Casimir bounds for spins 1/2 on a square prism

All 8 sites have spin s = 1/2. H = Σ J Sᵢ·Sⱼ over 12 bonds:
J = 1 on 1–2, 1–4, 2–3, 3–4, 5–6, 5–8, 6–7, 7–8
J = −1 on 1–5, 2–6, 3–7, 4–8
Bound E₀, the lowest of its 256 energies, by splitting H into solvable pieces.

Bounds are rounded outwards (lower ones down, upper ones up). Gaps, the slack and its shares come from the printed numbers.

If H is a sum of pieces, E₀ is at least the sum of their lowest eigenvalues. S(A) sums the spins on the sites A, so S(A)² = Σ s(s+1) + 2Σ Sᵢ·Sⱼ. Two such spins of sizes a and b, coupled to c (written a ⊗ b → c), have S(A)·S(B) = [c(c+1) − a(a+1) − b(b+1)]/2. Images are under the 16 symmetries generated by (2 4)(6 8), (1 2)(3 4)(5 6)(7 8) and (1 5)(2 6)(3 7)(4 8).

Minimizing each bond, E₀ ≥ −8×(1/2)×(1/2 + 1) − 4×(1/2)×(1/2) = −7. That would need S₁·S(2,4) = −2×0.75 = −1.5, below its minimum −1.

A star is a site with some of its neighbours. A linear program shares the couplings among stars:
  0.5 S₁·S(2,4) ≥ −0.5×(1/2)×(1 + 1) = −0.5 [8 images]
  −S₁·S₅ ≥ −(1/2)×(1/2) = −0.25; likewise S₂·S₆, S₃·S₇ and S₄·S₈
Pairs in several pieces get their full J: 2×0.5 = 1 on 1–2 (and pairs equivalent by symmetry). So E₀ ≥ −8×0.5 − 4×0.25 = −5. Bicliques such as S(1,3)·S(2,4) gain nothing.

Any state's mean energy bounds E₀ from above. A collinear state with 2, 4, 6, 8 down satisfies every bond and gives −12×0.25 = −3. In a coupled state Sᵢ acts as gᵢS(A) (projection theorem), with g = 1 at first. Joining A to B adds the energy K times the product S(A)·S(B), where K = Σ J gᵢgⱼ over the bonds between them:
  Align S(1,3,5,7) to 2: g = 1/4, inner bonds −2×1×0.25 = −0.5.
  Align S(2,4,6,8) to 2: g = 1/4, inner bonds −2×1×0.25 = −0.5.
  S(1,3,5,7) with S(2,4,6,8), 2 ⊗ 2 → 0: product (0 − 6 − 6)/2 = −6, K = 8×1×(1/4)×(1/4) = 0.5, energy −3.
So E₀ ≤ −2×0.5 − 3 = −4, with S = 0.

method | certified E₀ | relative gap to −4.4631
12 bonds | ≥ −7.0000 | 57%
+ 32 stars | ≥ −5.0000 | 12%
+ 6 bicliques | ≥ −5.0000 | 12%
+ mixtures of S(A)², S(B)², S(A)·S(B) (<0.1 s) | ≥ −5.0000 | 12%
SDP, ⟨O†O⟩ ≥ 0 for O linear in the spins (5 moments, <0.1 s) | ≥ −9.0001 | 102%
SDP, O quadratic (31 moments, <0.1 s) | ≥ −4.4681 | 0.11%
collinear | ≤ −3.0000 | 33%
coupled | ≤ −4.0000 | 10%
diagonalization (blocks ≤ 28, <0.1 s) | −4.4632 to −4.4631 | 0

Uncertified ⟨Sᵢ·Sⱼ⟩, averaged over images, in the ground state (coupled state in brackets): −0.466 (−0.375) on 1–2, 0.184 (0.250) on 1–5. The last split's slack, −4.4631 + 5 = 0.5369, divides among its pieces by how far their means in that state (from unrounded correlations) exceed their minima:
piece | mean | minimum | share with images
0.5 S₁·S(2,4) | −0.4658 | −0.5 | 51%
−S₁·S₅ | −0.184 | −0.25 | 49%

Diagonalization finds S = 0 for the ground state. It puts other total spins, led by 1, above −3.7913, so at least 0.6718 higher.